Choosing moments to bound the energy of the dication of dodecahexaene in the Pariser–Parr–Pople model

The neutral parent is C₁₂H₁₄, with the SMILES C=CC=CC=CC=CC=CC=C. Its 12 carbons, numbered in that order, have one π orbital each, and the 11 bonds are 1–2–…–12. The Hamiltonian is H = −Σ tᵢⱼhᵢⱼ + U Σ nᵢ↑nᵢ↓ + Σ Vᵢⱼ(nᵢ − 1)(nⱼ − 1), where hᵢⱼ = Σσ (c†ᵢσ cⱼσ + h.c.) hops along a bond. The hopping tᵢⱼ is 2.2 eV on 2–3, 4–5, 6–7, 8–9 and 10–11, and 2.6 eV on the other bonds, with U = 11.13 eV. The geometry is idealized as flat, with bonds of 1.4 Å and 120° angles; 1–2–3–4, 2–3–4–5, 3–4–5–6, 4–5–6–7, 5–6–7–8, 6–7–8–9, 7–8–9–10, 8–9–10–11 and 9–10–11–12 are trans. The last sum has each pair of atoms once. At r Å apart, Vᵢⱼ is the Mataga–Nishimoto form U/(1 + Ur/14.4) rounded to 0.01 eV, which at the shortest distances gives 5.35 eV at 1.40 Å, 3.87 eV at 2.425 Å and 2.88 eV at 3.70 Å.

E₀ is the lowest energy of this finite lattice model with 10 π electrons. Which of 11 families of constraints raise a lower bound on it most cheaply?

Bounds are rounded outwards (lower ones down, upper ones up). Unless stated otherwise, gaps and percentages come from the printed numbers.

The Hückel levels are ±4.663, ±4.262, ±3.620, ±2.782, ±1.812 and ±0.852 eV, so 10 free electrons close a shell below a gap of 0.960 eV, at a total of −34.28 eV. With the interaction, the best determinant found, which breaks spin symmetry with |n↑ − n↓| up to 0.49, gives E₀ ≤ −20.897 eV, and a Lanczos vector of spin 0 over 627,264 determinants gives E₀ ≤ −23.133 eV. Their difference, 2.236 eV, serves as the correlation energy.

A ground state makes the matrix ⟨A†B⟩ positive semidefinite for A, B in any list of operators, and has ⟨A†(Σnᵢ − 10)⟩ = 0, so the least ⟨H⟩ under these conditions is a lower bound. The first list has 1, cᵢσ, nᵢ, nᵢ↑nᵢ↓, cᵢ↑cᵢ↓, the spins Sᵢ and their adjoints. Averaging over spin rotations and the symmetry (1↔12, 2↔11, 3↔10, 4↔9, 5↔8, 6↔7) leaves 258 unknown moments, and the bound is −34.000 eV. No state has the optimal moments found. They make atom 2 empty, single and double with probabilities p₀ = 0.135, p₁ = 0.865 and p₂ = 0.000, for which Cauchy–Schwarz limits √(⟨h₁₂⟩² + ⟨h₂₃⟩²) to √(8p₁)(√p₀ + √p₂) = 0.97, yet they have √(1.513² + 1.091²) = 1.87.

At atom 2 the equations of motion are
  [c₂↑, H] = −2.6c₁↑ − 2.2c₃↑ + 11.13n₂↓c₂↑ + φc₂↑,
  [n₂↓c₂↑, H] = 11.13n₂↓c₂↑ + φn₂↓c₂↑ − 2.6(n₂↓c₁↑ − S⁻₂c₁↓ + c†₁↓c₂↑c₂↓) − 2.2(n₂↓c₃↑ − S⁻₂c₃↓ + c†₃↓c₂↑c₂↓),
where φ = 5.35(n₁ − 1) + 5.35(n₃ − 1) + 3.87(n₄ − 1) + 2.88(n₅ − 1) + … is the potential of the other atoms.
They suggest some of these 11 candidates, each taken together with adjoints, spin-rotated images and i ↔ j:
- Hubbard operators: nᵢ↓cᵢ↑ on the 12 atoms
- spin-flip hops: c†ᵢ↑cⱼ↓ on the 11 bonds
- triplet pairs: cᵢ↑cⱼ↑ on the 11 bonds
- spin-dressed electrons: Sᶻᵢcⱼ↑ + S⁻ᵢcⱼ↓ on the 11 bonds
- pair-dressed holes: c†ⱼ↓cᵢ↑cᵢ↓ on the 11 bonds
- spin twists: Sᵢ×Sⱼ on the 11 bonds
- spin-dressed Hubbard operators: Sᶻᵢ(nⱼ↓ − ½)cⱼ↑ + S⁻ᵢ(nⱼ↑ − ½)cⱼ↓ on the 11 bonds
- distant spin dressings: Sᶻᵢcₖ↑ + S⁻ᵢcₖ↓ on the 10 pairs i, k two bonds apart
- distant pairs: cᵢσ cₖσ′ on the 10 pairs i, k two bonds apart
- two-site density matrices: ρ ⪰ 0 on the 11 bonds
- three-site density matrices: ρ ⪰ 0 on the 10 connected triples

Each round tries every candidate left. The table gives the share of the remaining gap that it closes, and in brackets the moments that it adds. Of those that close at least 2% and a third of the round's largest share, the best per added moment is kept. A row ends when its family is kept. We stop after six rounds. Figures for sets whose bounds aren't printed use unrounded values.

candidate | round 1 | round 2 | round 3 | round 4 | round 5 | round 6
Hubbard operators | 62% (102) | 54% (85)
spin-flip hops | 2% (126) | 15% (115) | <0.1% (115) | 0% (95) | 0% (95) | 0% (95)
triplet pairs | 0% (30) | 0% (30) | 0% (30) | 0% (25) | 0% (25) | 0% (25)
spin-dressed electrons | 0% (237) | 32% (220) | 19% (330) | 19% (275)
pair-dressed holes | 39% (226) | 21% (215) | 4% (325) | 8% (275) | 5% (455) | 5% (635)
spin twists | 0% (30) | 9% (30) | 0% (30) | 0% (25) | 0% (25) | 0% (25)
spin-dressed Hubbard operators | 0% (257) | 16% (240) | 5% (330) | 8% (275) | 9% (455)
distant spin dressings | 0% (206) | 4% (206) | 12% (291) | 11% (271) | 6% (442) | 9% (595)
distant pairs | 0% (110) | 1% (110) | <0.1% (100) | 0% (95) | 0% (95) | 0% (95)
two-site density matrices | 35% (17)
three-site density matrices | 71% (372) | 56% (355) | 35% (340)

round | added | moments | largest block | seconds for the kept set | E₀ ≥ | gap/correlation energy
1 | two-site density matrices | 275 | 12 | 0.07 | −30.183 | 315%
2 | Hubbard operators | 360 | 12 | 0.1 | −26.380 | 145%
3 | three-site density matrices | 700 | 12 | 0.5 | −25.234 | 94%
4 | spin-dressed electrons | 975 | 23 | 0.8 | −24.840 | 76%
5 | spin-dressed Hubbard operators | 1430 | 34 | 1.5 | −24.684 | 69%
6 | distant spin dressings | 2025 | 44 | 3.1 | −24.538 | 63%

The spin-dressed electrons work together with the two-site density matrices: they raise the bound by under 0.001 eV in round 1, but by 2.228 eV in round 2. Once the Hubbard operators are in, the gain from pair-dressed holes falls from 1.481 eV to 0.136 eV. Leaving one family out of the final set multiplies its gap by 1.00 (two-site density matrices), 1.22 (Hubbard operators), 1.53 (three-site density matrices), 1.21 (spin-dressed electrons), 1.14 (spin-dressed Hubbard operators) and 1.10 (distant spin dressings).

Here are some uncertified moments of the optima found, beside the symmetry-averaged trial state's. Some spin correlations are left out.

moment | round 1 | round 2 | round 6 | trial state
⟨n₁⟩ | 0.646 | 0.765 | 0.735 | 0.735
⟨n₂⟩ | 0.848 | 0.866 | 0.886 | 0.907
⟨n₃⟩ | 0.841 | 0.802 | 0.784 | 0.752
⟨n₄⟩ | 0.901 | 0.852 | 0.870 | 0.873
⟨n₅⟩ | 0.887 | 0.852 | 0.854 | 0.846
⟨n₆⟩ | 0.877 | 0.862 | 0.871 | 0.886
⟨n₁↑n₁↓⟩ | 0.026 | 0.034 | 0.049 | 0.049
⟨n₂↑n₂↓⟩ | 0.078 | 0.135 | 0.137 | 0.144
⟨n₃↑n₃↓⟩ | 0.041 | 0.089 | 0.097 | 0.088
⟨n₄↑n₄↓⟩ | 0.049 | 0.087 | 0.122 | 0.123
⟨n₅↑n₅↓⟩ | 0.051 | 0.096 | 0.112 | 0.106
⟨n₆↑n₆↓⟩ | 0.048 | 0.093 | 0.116 | 0.111
⟨h₁₂⟩ | 1.274 | 1.392 | 1.394 | 1.433
⟨h₂₃⟩ | 1.332 | 1.121 | 1.045 | 1.029
⟨h₃₄⟩ | 1.220 | 1.212 | 1.257 | 1.200
⟨h₄₅⟩ | 1.257 | 1.109 | 1.110 | 1.131
⟨h₅₆⟩ | 1.259 | 1.248 | 1.242 | 1.157
⟨h₆₇⟩ | 1.249 | 1.091 | 1.102 | 1.104
⟨S₁·S₂⟩ | – | – | −0.289 | −0.314
⟨S₂·S₃⟩ | – | – | −0.148 | −0.139
⟨S₃·S₄⟩ | – | – | −0.213 | −0.196
⟨S₄·S₅⟩ | – | – | −0.195 | −0.211
⟨S₅·S₆⟩ | – | – | −0.236 | −0.226
⟨S₆·S₇⟩ | – | – | −0.205 | −0.239

With the multipliers checked in interval arithmetic, the families kept give −24.538 ≤ E₀ ≤ −23.133 eV.